Freezing one spin at a time: a lower bound for a C₁₂H₁₂ dication with one square in the Hubbard model

The neutral parent is C₁₂H₁₂, with the SMILES C=CC=CC(=CC=C)C1=CC=C1. Its 12 carbons, numbered in that order, have one π orbital each, and the 12 bonds are 1–2–…–8, 9–10–11–12, 5–9 and 9–12. The Hamiltonian is H = −t Σ hᵢⱼ + U Σ nᵢ↑nᵢ↓, where hᵢⱼ = Σσ (c†ᵢσ cⱼσ + h.c.) hops along a bond. Here t = 1 and U = 2, so energies are in units of t.

We bound E₀, the lowest energy of this finite lattice model with 10 π electrons, from below using only 12×12 matrices.

Bounds are rounded outwards (lower ones down, upper ones up), unless marked “about”. Gaps and percentages come from the printed numbers.

The Hückel levels are ±2.290, ±1.768, ±1.529, ±1.050, ±0.435 and 0 (twice), so 10 free electrons close a shell below a gap of 0.435. Minimizing the one-body part and the interaction separately gives about −14.14. From above, the best determinant found, which breaks spin symmetry with |n↑ − n↓| up to 0.61, gives −9.889 and a Lanczos vector of spin 0 over 627,264 determinants gives E₀ ≤ −10.615, a correlation energy of 0.726.

Every multiplet has a state with five electrons of each spin. Write H = H↑ + H↓, where H↑ has the up spins' one-body terms and half of the interaction. The down electrons don't move in H↑ (a Falicov–Kimball model), so its minimum is found by freezing them on five atoms, raising those by 1, and filling the lowest five levels. H↓ has the same minimum. There are 792 patterns, in 582 symmetry classes, and all were bounded in interval arithmetic in 0.04 s. These are the lowest eight and the highest two. A bond is cut if just one of its ends holds a frozen electron.

frozen on | equivalent patterns | bonds cut | moving electrons there | energy ≥
{1, 6, 8, 10, 12} | 1 | 8 | 0.98 | −5.7525
{6, 8, 9, 10, 12} | 1 | 6 | 1.08 | −5.7326
{4, 6, 8, 10, 12} | 1 | 9 | 1.06 | −5.7137
{3, 6, 8, 10, 12} | 1 | 9 | 1.05 | −5.7085
{6, 8, 10, 11, 12} | 1 | 5 | 1.14 | −5.6929
{2, 6, 8, 10, 12} | 1 | 9 | 1.09 | −5.6919
{1, 3, 8, 10, 12} | 1 | 8 | 1.00 | −5.6836
{4, 8, 9, 10, 12} | 1 | 6 | 1.09 | −5.6732
{1, 2, 3, 5, 7} | 1 | 6 | not unique | −4.9424
{2, 3, 4, 5, 7} | 1 | 5 | not unique | −4.8993

With {1, 6, 8, 10, 12} frozen, the filled levels are −2.052, −1.543, −1.172, −0.794 and −0.192, and the next is 0.410. Before rounding, the filled levels add up to the table's first energy, so E₀ ≥ 2×(−5.7525) = −11.5050. That closes 75% of the distance from −14.14 to the upper bound and leaves 123% of the correlation energy.

Nothing yet makes the frozen and the moving electrons share one density, as the two spins do at Sᶻ = 0 in any multiplet. Adding Σ wᵢ(nᵢ↑ − nᵢ↓) to H↑ and subtracting it from H↓ leaves H unchanged, and keeps the halves mirror images. A moving electron now pays wᵢ and a frozen one −wᵢ. The table gives mean densities per spin and atom for the pattern above, each rounded on its own, and tuned values of w, with w₁ = 0.

equivalent atoms | frozen | moving | trial state | w
1 | 1 | 0.21 | 0.49 | 0
2 | 0 | 0.64 | 0.49 | 0.05
3 | 0 | 0.47 | 0.48 | 0.02
4 | 0 | 0.57 | 0.49 | 0.02
5 | 0 | 0.51 | 0.46 | 0.06
6 | 1 | 0.22 | 0.40 | −0.03
7 | 0 | 0.66 | 0.46 | 0.07
8 | 1 | 0.17 | 0.42 | −0.04
9 | 0 | 0.54 | 0.39 | −0.03
10, 12 | 1 | 0.19 | 0.27 | −0.09
11 | 0 | 0.62 | 0.38 | −0.04

lowest patterns now | bonds cut | filled levels' sum ≥ | Σw over the pattern | energy ≥
{1, 3, 4, 8, 11} | 6 | −5.5175 | −0.04 | −5.4775
{1, 3, 5, 8, 10} | 9 | −5.5227 | −0.05 | −5.4727
{1, 3, 4, 6, 11} | 7 | −5.5026 | −0.03 | −5.4726
{1, 5, 7, 10, 11} | 8 | −5.4726 | 0 | −5.4726
{1, 3, 4, 8, 9} | 7 | −5.5018 | −0.03 | −5.4718
{1, 5, 7, 8, 10} | 7 | −5.4706 | 0 | −5.4706

So E₀ ≥ 2×(−5.4775) = −10.9550, and the gap shrinks by 62%, to 47% of the correlation energy. For other U and electron numbers N the same steps give:

U | N | a lowest pattern at w = 0 | bonds cut | E₀ ≥ | with tuned w | E₀ ≤ (determinant)
−4 | 10 | {2, 4, 7, 9, 11} | 11 | −27.456 | −27.149 | −25.140
0.5 | 10 | {6, 8, 9, 10, 12} | 6 | −13.371 | −13.137 | −13.052
4 | 10 | {1, 6, 8, 10, 12} | 8 | −9.957 | −9.289 | −7.048
8 | 10 | {1, 7, 8, 10, 12} | 6 | −8.360 | −7.782 | −4.936
16 | 10 | {1, 2, 3, 7, 8} | 2 | −7.688 | −7.053 | −4.314
2 | 8 | {1, 8, 10, 11} | 4 | −11.729 | −11.249 | −10.495
2 | 12 | {2, 4, 6, 8, 9, 11} | 12 | −10.232 | −10.232 | −8.804